A sum of squares for a cluster–Ising model on a graph of seven sites and 13 bonds

Each site has a spin ½ with Pauli matrices X, Y, Z, and a string is a product of these. Enclose the lowest eigenvalue E₀ of
  (a) H = −3X₁Z₂Z₃ − 3Z₁X₂Z₄Z₅Z₆Z₇ − 3Z₁X₃Z₄Z₅Z₆Z₇ − 3Z₂Z₃X₄ − 3Z₂Z₃X₅Z₆Z₇ − 3Z₂Z₃Z₅X₆Z₇ − 3Z₂Z₃Z₅Z₆X₇ − 2Y₁Y₂ − 2Y₁Y₃ − 2Y₂Y₄ − 2Y₂Y₅ − 2Y₂Y₆ − 2Y₂Y₇ − 2Y₃Y₄ − 2Y₃Y₅ − 2Y₃Y₆ − 2Y₃Y₇ − 2Y₅Y₆ − 2Y₅Y₇ − 2Y₆Y₇
  (b) H = −X₁Z₂Z₃ − Z₁X₂Z₄Z₅Z₆Z₇ − Z₁X₃Z₄Z₅Z₆Z₇ − Z₂Z₃X₄ − 4Z₂Z₃X₅Z₆Z₇ − 4Z₂Z₃Z₅X₆Z₇ − 4Z₂Z₃Z₅Z₆X₇ + 2X₁X₂ + 2X₁X₃ + 2X₂X₄ + 4X₂X₅ + 4X₂X₆ + 4X₂X₇ + 2X₃X₄ + 4X₃X₅ + 4X₃X₆ + 4X₃X₇ + 4X₅X₆ + 4X₅X₇ + 4X₆X₇

Bounds are rounded outwards (lower ones down, upper ones up). Unless stated otherwise, percentages come from the rounded numbers as printed.

(a) Giving each term its own lowest eigenvalue, E₀ ≥ −47. The aim is to write the energy as a constant plus squares A†A, whose means cannot be negative. H is unchanged by the site permutations (5 6 7), (1 4), (2 3) and (5 6). Average the ground state over the group that these generate, and write ≃ between operators that then have equal means. Then H ≃ −6X₁Z₂Z₃ − 6Z₁X₂Z₄Z₅Z₆Z₇ − 9Z₂Z₃Z₅Z₆X₇ − 8Y₁Y₂ − 12Y₂Y₅ − 6Y₅Y₆. In A†A, two strings with real coefficients leave a cross term only if they commute, and a relative factor i reverses that. Take
  A₁ = X₁Z₂Z₃ − 2Z₁X₃Z₄Z₅Z₆Z₇ + Z₂Z₃X₄
    A₁² = 6 − 4Y₁Z₂Y₃Z₄Z₅Z₆Z₇ + 2X₁X₄ − 4Z₁Z₂Y₃Y₄Z₅Z₆Z₇ ≃ 6 − 8Y₁Y₂Z₃Z₄Z₅Z₆Z₇ + 2X₁X₄
  A₂ = 12 − 9Z₂Z₃X₅Z₆Z₇ − 7Y₁Y₃
    A₂² = 274 − 216Z₂Z₃X₅Z₆Z₇ − 168Y₁Y₃ ≃ 274 − 216Z₂Z₃Z₅Z₆X₇ − 168Y₁Y₂
  A₃ = 6 − X₁Z₂Z₃ − 2Z₁X₃Z₄Z₅Z₆Z₇ − Z₂Z₃X₄ − 4Y₂Y₅
    A₃² = 58 − 12X₁Z₂Z₃ − 24Z₁X₃Z₄Z₅Z₆Z₇ − 12Z₂Z₃X₄ − 48Y₂Y₅ + 4Y₁Z₂Y₃Z₄Z₅Z₆Z₇ + 2X₁X₄ + 4Z₁Z₂Y₃Y₄Z₅Z₆Z₇ ≃ 58 − 24X₁Z₂Z₃ − 24Z₁X₂Z₄Z₅Z₆Z₇ − 48Y₂Y₅ + 8Y₁Y₂Z₃Z₄Z₅Z₆Z₇ + 2X₁X₄
  A₄ = 2Z₁ + 3iX₁Y₃ − 2iY₃X₄
    A₄†A₄ = 17 − 12Y₁Y₃ − 12X₁X₄ ≃ 17 − 12Y₁Y₂ − 12X₁X₄
Let W = 6A₁² + A₂² + 6A₃² + 2A₄†A₄, and compare it with the energy term by term:
operator | coefficient in W | in 24H
X₁Z₂Z₃ | 6·(−24) = −144 | −144
Z₁X₂Z₄Z₅Z₆Z₇ | 6·(−24) = −144 | −144
Z₂Z₃Z₅Z₆X₇ | −216 | −216
Y₁Y₂ | −168 + 2·(−12) = −192 | −192
Y₂Y₅ | 6·(−48) = −288 | −288
Y₅Y₆ | 0 | −144
Y₁Y₂Z₃Z₄Z₅Z₆Z₇ | 6·(−8) + 6·8 = 0 | 0
X₁X₄ | 6·2 + 6·2 + 2·(−12) = 0 | 0
1 | 6·6 + 274 + 6·58 + 2·17 = 692 | 0
So 24H ≃ W − 692 − 144Y₅Y₆. As ⟨W⟩ ≥ 0 and no string's mean exceeds 1 in size, E₀ ≥ (−692 − 144)/24 = −209/6 ≥ −34.8334.

For an upper bound, start from the uniform mixture with Y₁Y₃ = Y₂Y₄ = Y₃Y₄ = Y₂Y₅ = Y₂Y₆ = Y₃Y₇ = 1. With c = cos θ and s = sin θ, U = exp(iθG/2) has U†PU = cP + i·sPG if P anticommutes with G. Apply U in turn for
  G = X₂Z₃Y₄X₅Z₆Z₇, c₁ = 3/5, s₁ = −4/5
  G = Z₁X₂Y₃Z₄Z₅Z₆X₇, c₂ = 12/13, s₂ = −5/13
  G = X₁X₂Z₃Y₆, c₃ = 40/41, s₃ = −9/41
  G = Z₁Y₂X₃Z₄X₅Z₆Z₇, c₄ = 24/25, s₄ = −7/25
Only products of the fixed strings have nonzero means in the starting state, so ⟨X₁Z₂Z₃⟩ = −s₃c₄ = 216/1025, ⟨Z₁X₂Z₄Z₅Z₆Z₇⟩ = −s₂ = 5/13, ⟨Z₁X₃Z₄Z₅Z₆Z₇⟩ = −c₃s₄ = 56/205, ⟨Z₂Z₃X₄⟩ = 0, ⟨Z₂Z₃X₅Z₆Z₇⟩ = ⟨Z₂Z₃Z₅X₆Z₇⟩ = ⟨Z₂Z₃Z₅Z₆X₇⟩ = −s₁ = 4/5, ⟨Y₁Y₂⟩ = c₁c₄ = 72/125, ⟨Y₁Y₃⟩ = c₁c₂ = 36/65, ⟨Y₂Y₄⟩ = c₁c₃c₄ = 576/1025, ⟨Y₂Y₅⟩ = ⟨Y₂Y₆⟩ = ⟨Y₂Y₇⟩ = c₃c₄ = 192/205, ⟨Y₃Y₄⟩ = c₁c₂c₃ = 288/533, ⟨Y₃Y₅⟩ = ⟨Y₃Y₆⟩ = ⟨Y₃Y₇⟩ = c₂c₃ = 480/533, ⟨Y₅Y₆⟩ = ⟨Y₅Y₇⟩ = ⟨Y₆Y₇⟩ = 1. This gives ⟨H⟩ = −3·(216/1025) − 3·(5/13) − 3·(56/205) − 3·(4/5) − 3·(4/5) − 3·(4/5) − 2·(72/125) − 2·(36/65) − 2·(576/1025) − 2·(192/205) − 2·(192/205) − 2·(192/205) − 2·(288/533) − 2·(480/533) − 2·(480/533) − 2·(480/533) − 2 − 2 − 2 ≤ −31.2927.

Hence −34.8334 ≤ E₀ ≤ −31.2927, a gap of 11% of the trial energy's depth below the spectrum's mean (at 0). Numerically (uncertified) E₀ ≈ −32.6874, so the lower bound has 61% of the slack. Of the unrounded lower bound's slack in the ground state, in shares rounded to add up, the squares in turn hold 47%, 28%, 20%, 5%, and the leftover terms 0%.

(b) Term by term, E₀ ≥ −60. Average as before. Then H ≃ −2X₁Z₂Z₃ − 2Z₁X₂Z₄Z₅Z₆Z₇ − 12Z₂Z₃Z₅Z₆X₇ + 8X₁X₂ + 24X₂X₅ + 12X₅X₆. Take
  A₁ = 4 − Z₁X₂Z₄Z₅Z₆Z₇ − Z₂Z₃X₄ + X₁X₂ + 2X₂X₅ + X₂X₆ + 2X₂X₇
    A₁² = 28 − 8Z₁X₂Z₄Z₅Z₆Z₇ − 8Z₂Z₃X₄ + 8X₁X₂ + 16X₂X₅ + 8X₂X₆ + 16X₂X₇ + 2Z₁Y₂Z₃Y₄Z₅Z₆Z₇ + 4X₁X₅ + 2X₁X₆ + 4X₁X₇ + 4X₅X₆ + 8X₅X₇ + 4X₆X₇ ≃ 28 − 8Z₁X₂Z₄Z₅Z₆Z₇ − 8X₁Z₂Z₃ + 8X₁X₂ + 40X₂X₅ + 2Y₁Y₂Z₃Z₄Z₅Z₆Z₇ + 10X₁X₅ + 16X₅X₆
  A₂ = 12 − 8Z₂Z₃Z₅Z₆X₇ + 4X₁X₃ + 7X₃X₇ + X₅X₇ + 4X₆X₇ − 3X₁X₆
    A₂² = 299 − 192Z₂Z₃Z₅Z₆X₇ + 96X₁X₃ + 168X₃X₇ + 24X₅X₇ + 96X₆X₇ − 72X₁X₆ + 32X₁X₇ + 8X₁X₃X₅X₇ − 10X₁X₃X₆X₇ + 32X₃X₆ + 14X₃X₅ + 8X₅X₆ − 6X₁X₅X₆X₇ ≃ 299 − 192Z₂Z₃Z₅Z₆X₇ + 96X₁X₂ + 214X₂X₅ + 128X₅X₆ − 40X₁X₅ − 2X₁X₂X₅X₆ − 6X₁X₅X₆X₇
Let W = 4A₁² + A₂²:
operator | in W | in 16H
X₁Z₂Z₃ | 4·(−8) = −32 | −32
Z₁X₂Z₄Z₅Z₆Z₇ | 4·(−8) = −32 | −32
Z₂Z₃Z₅Z₆X₇ | −192 | −192
X₁X₂ | 4·8 + 96 = 128 | 128
X₂X₅ | 4·40 + 214 = 374 | 384
X₅X₆ | 4·16 + 128 = 192 | 192
Y₁Y₂Z₃Z₄Z₅Z₆Z₇ | 4·2 = 8 | 0
X₁X₅ | 4·10 − 40 = 0 | 0
X₁X₂X₅X₆ | −2 | 0
X₁X₅X₆X₇ | −6 | 0
1 | 4·28 + 299 = 411 | 0
So 16H ≃ W − 411 + 10X₂X₅ − 8Y₁Y₂Z₃Z₄Z₅Z₆Z₇ + 2X₁X₂X₅X₆ + 6X₁X₅X₆X₇. Thus E₀ ≥ (−411 − 10 − 8 − 2 − 6)/16 = −437/16 = −27.3125.

For an upper bound, start from the state with X₁Z₂Z₃ = Z₂Z₃X₄ = Z₂Z₃Z₅Z₆X₇ = Z₂Z₃Z₅X₆Z₇ = Z₂Z₃X₅Z₆Z₇ = Z₁X₂Z₄Z₅Z₆Z₇ = Z₁X₃Z₄Z₅Z₆Z₇ = 1. Apply U in turn for
  G = X₁Z₂Y₃X₅, c₁ = 21/29, s₁ = 20/29
  G = Z₂Z₃Z₅Y₇, c₂ = 3/5, s₂ = 4/5
  G = Z₂Y₃, c₃ = 24/25, s₃ = 7/25
Then ⟨X₁Z₂Z₃⟩ = ⟨Z₁X₂Z₄Z₅Z₆Z₇⟩ = ⟨Z₁X₃Z₄Z₅Z₆Z₇⟩ = ⟨Z₂Z₃X₄⟩ = ⟨Z₂Z₃X₅Z₆Z₇⟩ = c₁c₃ − s₁s₂s₃ = 392/725, ⟨Z₂Z₃Z₅X₆Z₇⟩ = ⟨Z₂Z₃Z₅Z₆X₇⟩ = c₂c₃ = 72/125, ⟨X₁X₂⟩ = ⟨X₁X₃⟩ = ⟨X₂X₄⟩ = ⟨X₃X₄⟩ = −s₁s₂c₃ − c₁s₃ = −531/725, ⟨X₂X₅⟩ = ⟨X₃X₅⟩ = −s₁c₃ − c₁s₂s₃ = −2988/3625, ⟨X₂X₆⟩ = ⟨X₂X₇⟩ = ⟨X₃X₆⟩ = ⟨X₃X₇⟩ = ⟨X₅X₆⟩ = ⟨X₅X₇⟩ = 0, ⟨X₆X₇⟩ = −s₂ = −4/5. This gives ⟨H⟩ = −392/725 − 392/725 − 392/725 − 392/725 − 4·(392/725) − 4·(72/125) − 4·(72/125) + 2·(−531/725) + 2·(−531/725) + 2·(−531/725) + 4·(−2988/3625) + 2·(−531/725) + 4·(−2988/3625) + 4·(−4/5) ≤ −24.5870.

Hence −27.3125 ≤ E₀ ≤ −24.5870, a gap of 11% of the trial energy's depth below the spectrum's mean (at 0). Numerically E₀ ≈ −26.1641, so the upper bound has 58% of the slack. The squares hold 27%, 22%, and the leftover terms 51%.